Effective mass along ∇y from the ground state's density, in a rectangular lattice with plane group p2gg

In the infinite continuum, H = −∇² + (∇²√ρ)/√ρ has ground state √ρ, where

ρ = 1 − 0.5 C₁ + 0.3 C₂ − 0.25 C₃
C₁ = cos x cos y
C₂ = cos 2x
C₃ = sin x sin 2y

The coordinates are the phases of the reciprocal basis vectors, in which ∇² = ∂x² + 1.5∂y². For small k along ∇y the lowest band is φ|k|². Bound φ = m/m*, which is also a mean-field condensate's superfluid fraction at this density.

Bounds are rounded outwards (lower ones down, upper ones up). Percentages come from the printed numbers.

For periodic u, the state √ρ exp(iκ(y + u)) has energy κ²J, where J = ⟨ρ|∇(y + u)|²⟩ is a mean over the cell. The best u is exact to order κ², so φ = min J/1.5. Subdividing the cell proves 0.4 ≤ ρ ≤ 1.81, so φ ≥ 0.4. By Cauchy–Schwarz, any conserved current also gives a lower bound. A uniform one gives φ ≥ 1/⟨1/ρ⟩ ≥ 0.87, and straight streamlines (Leggett) the mean of each line's harmonic mean, φ ≥ 0.92. At fixed y, ρ averages to 1, so no u(y) improves on φ ≤ 1.

Any u has a residual r = ∇·ρ∇(y + u), and correcting it would lower J by exactly ⟨r (−∇·ρ∇)⁻¹ r⟩. Replacing ρ there by its extremes puts the minimum between J − R/0.4 and J − R/1.81, where R = ⟨r (−∇²)⁻¹ r⟩. These ten waves are needed, with −∇²f = tf:

wave | t | mean square
f₁ = cos x sin y | 2.5 | 1/4
f₂ = sin x cos 2y | 7 | 1/4
f₃ = sin 2x cos y | 5.5 | 1/4
f₄ = sin 2y | 6 | 1/2
f₅ = cos 2x sin 2y | 10 | 1/4
f₆ = cos 3x sin y | 10.5 | 1/4
f₇ = sin 3x cos 2y | 15 | 1/4
f₈ = sin 2x cos 3y | 17.5 | 1/4
f₉ = sin 4y | 24 | 1/2
f₁₀ = cos 2x sin 4y | 28 | 1/4

∇y·∇C₁ = −1.5 f₁, ∇y·∇C₂ = 0 and ∇y·∇C₃ = 3 f₂. So u = 0 has r = 0.75 f₁ − 0.75 f₂ and R = 0.75²×(1/4)/2.5 + 0.75²×(1/4)/7 ≈ 0.07634, giving 0.872 ≤ φ ≤ 0.972, which gains nothing from below. Next vary u in f₁ and f₂.

−∇·(C₁∇f₁) = (3/4) f₄ + (5/4) f₅
−∇·(C₂∇f₁) = (1/4) f₁ + (9/4) f₆
−∇·(C₃∇f₁) = (1/8) f₃ − (13/8) f₈
−∇·(C₁∇f₂) = (5/4) f₃ + (11/4) f₈
−∇·(C₂∇f₂) = −(5/2) f₂ + (9/2) f₇
−∇·(C₃∇f₂) = 3 f₉ − (7/2) f₁₀

With coefficients c₁ and c₂, J = 1.5 − 0.375 c₁ + 0.375 c₂ + 0.64375 c₁² + 1.5625 c₂². Near its minimum, u = 0.29 f₁ − 0.12 f₂ has J ≈ 1.42289 and
r = 0.00325 f₁ − 0.0659375 f₃ + 0.10875 f₄ + 0.18125 f₅ − 0.19575 f₆ + 0.162 f₇ − 0.2828125 f₈ − 0.09 f₉ + 0.105 f₁₀.
Then R ≈ 0.00477 (its largest parts being 24% from f₈, 21% from f₄ and 19% from f₆), so 0.9406 ≤ φ ≤ 0.9469. The best u has the symmetry of ∇y·∇ρ, and all such waves up to a cutoff give:

symmetrized waves in u | J/1.5 ≤ | φ ≥ | φ ≤ | width/(1 − φ) | time
5 with t ≤ 7 | 0.9478 | 0.9421 | 0.9466 | 8.2% | 0.8 ms
12 with t ≤ 17.5 | 0.94575 | 0.94483 | 0.94555 | 1.3% | 0.9 ms
27 with t ≤ 41.5 | 0.945314 | 0.945236 | 0.945297 | 0.11% | 0.9 ms
60 with t ≤ 94.5 | 0.94527475 | 0.94527377 | 0.94527454 | 0.0014% | 1 ms

So 1.05789372 ≤ m*/m ≤ 1.05789459. Second order in ρ − 1 gives 1 − 0.07634/1.5, which is provably too high, by about 7.0% of 1 − φ. Along ∇x, φ lies in [0.9285, 0.9286], so that direction is heavier.

Changing the modulation gives:

ρ | second order | certified φ
1 − 0.25 C₁ + 0.15 C₂ − 0.125 C₃ | 0.9873 | [0.9870, 0.9871]
1 + 0.3 C₂ − 0.25 C₃ | 0.9866 | [0.9844, 0.9845]
1 − 0.5 C₁ − 0.25 C₃ | 0.9491 | [0.9466, 0.9467]
1 − 0.5 C₁ + 0.3 C₂ | 0.9625 | [0.9618, 0.9619]